O(3) quantum rotors on the face-centred cubic lattice

Each site of the infinite face-centred cubic lattice has a unit vector n with 3 components, whose squared angular momentum L² has levels l(l + 1). A site has 12 neighbours.
H = ½ Σ L_i² − ½ Σ_⟨ij⟩ n_i·n_j.
Bound the ground-state energy per site, e.

Bounds are rounded outwards (lower ones down, upper ones up). Gaps come from the printed bounds.

Write the coupling as −3n·γn, where the matrix γ has 1/12 on bonds. Then −1 ≤ γ ≤ 1, and dropping L² gives e ≥ −3. Next give each bond the share |γ_ij| of its ends' kinetic energy. Its ground state is rotation invariant, and there it is |γ_ij| times the pendulum L² − 6 cos θ, with cos θ = n_i·n_j, which is tridiagonal on the zonal harmonics C_l, since cos θ C_l = ((l + 1)C_(l+1) + l C_(l−1))/(2l + 1). Its off-diagonal entries are negative, so putting any positive numbers in place of the C_l bounds it by the least ratio of a row's value to its C_l. Successive ratios C_l/C_(l−1) = 0.51, 0.285, 0.177, 0.136, 1, 1, … give at least −3.063. The shares add up to ½ per site, so e ≥ −1.532.

Completing a square gives L_i² ≥ div F_i − F_i² for any tangent field F_i. For a matrix B = b(γ), let F_i be the part of (Bn)_i tangent to the sphere, and s = n_i·(Bn)_i. Then L_i² ≥ 2(B_ii − s) + s² − (Bn)_i², and s² − 2s ≥ −1. What is left of H is a quadratic form in unit vectors, which its extreme eigenvalue bounds, so
e ≥ tr b − 1/2 − ½ max(b² + 6γ),
with the trace taken per site and the maximum over −1 ≤ γ ≤ 1. Closed walks give tr γ² = 12/12² = 1/12, tr γ³ = 48/12³ = 1/36, tr γ⁴ = 540/12⁴, tr γ⁵ = 4320/12⁵ and tr γ⁶ = 42240/12⁶, while tr γ = 0.
b = 2.04 − 1.47γ has tr b = 2.04 and b² + 6γ = 4.1616 + 0.0024γ + 2.1609γ² ≤ 6.325, so e ≥ −1.623.
b = 2.45 − 1.33γ − 0.98γ² has tr b ≈ 2.36833 and b² + 6γ = 6.0025 − 0.517γ − 3.0331γ² + 2.6068γ³ + 0.9604γ⁴ ≤ 6.024, so e ≥ −1.144.
b = 2.45 − 1.26γ − 0.68γ² − 0.43γ³ has tr b ≈ 2.38139 and b² + 6γ = 6.0025 − 0.174γ − 1.7444γ² − 0.3934γ³ + 1.546γ⁴ + 0.5848γ⁵ + 0.1849γ⁶ ≤ 6.007, so e ≥ −1.123.
The spherical model's b = √(6 − 6γ) has tr b ≥ 2.4135 by Gauss quadrature, so e ≥ −1.087, which is the spin-wave energy less 1/2.

From above, independent rotors with |ψ|² = exp(κ cos θ) have ⟨cos θ⟩ = m(κ) = coth κ − 1/κ and energy ¼κm − 3m². At κ = 4.3, m = 0.7678 and e ≤ −0.943. If |ψ|² is the distribution of the directions of correlated Gaussian vectors, the bound is only −0.602.

The table collects the lower bounds, by the degree of b. Gaps to −0.943 are relative to the best trial state's |e|, 0.943.
method | e ≥ | gap | seconds
single bonds | −1.532 | 62% | –
degree 1 | −1.623 | 72% | 0.003
degree 2 | −1.144 | 21% | 0.004
degree 3 | −1.123 | 19% | 0.007
degree 5 | −1.094 | 16% | 0.01
degree 8 | −1.088 | 15% | 0.04
square root | −1.087 | 15% | 0.06
So −1.087 ≤ e ≤ −0.943. Second-order perturbation theory gives −(6 × 1/4)/6 ≈ −0.250, above a trial state. Spin waves give −3 + 2.414 ≈ −0.59, above a trial state.

With N components, the coupling scaled as N(N − 1), and the better lower bound's gap relative to the size of the upper bound:
N | factor | e ≥ (bonds) | e ≥ (square root) | e ≤ | state | gap
2 | 1/3 | −0.536 | −0.429 | −0.352 | product | 22%
5 | 10/3 | −4.93 | −3.19 | −2.86 | product | 12%
9 | 12 | −17.32 | −10.56 | −9.69 | product | 9.0%
16 | 40 | −57.02 | −33.65 | −31.27 | product | 7.6%
32 | 496/3 | −233.70 | −135.11 | −128.29 | Gaussian | 5.3%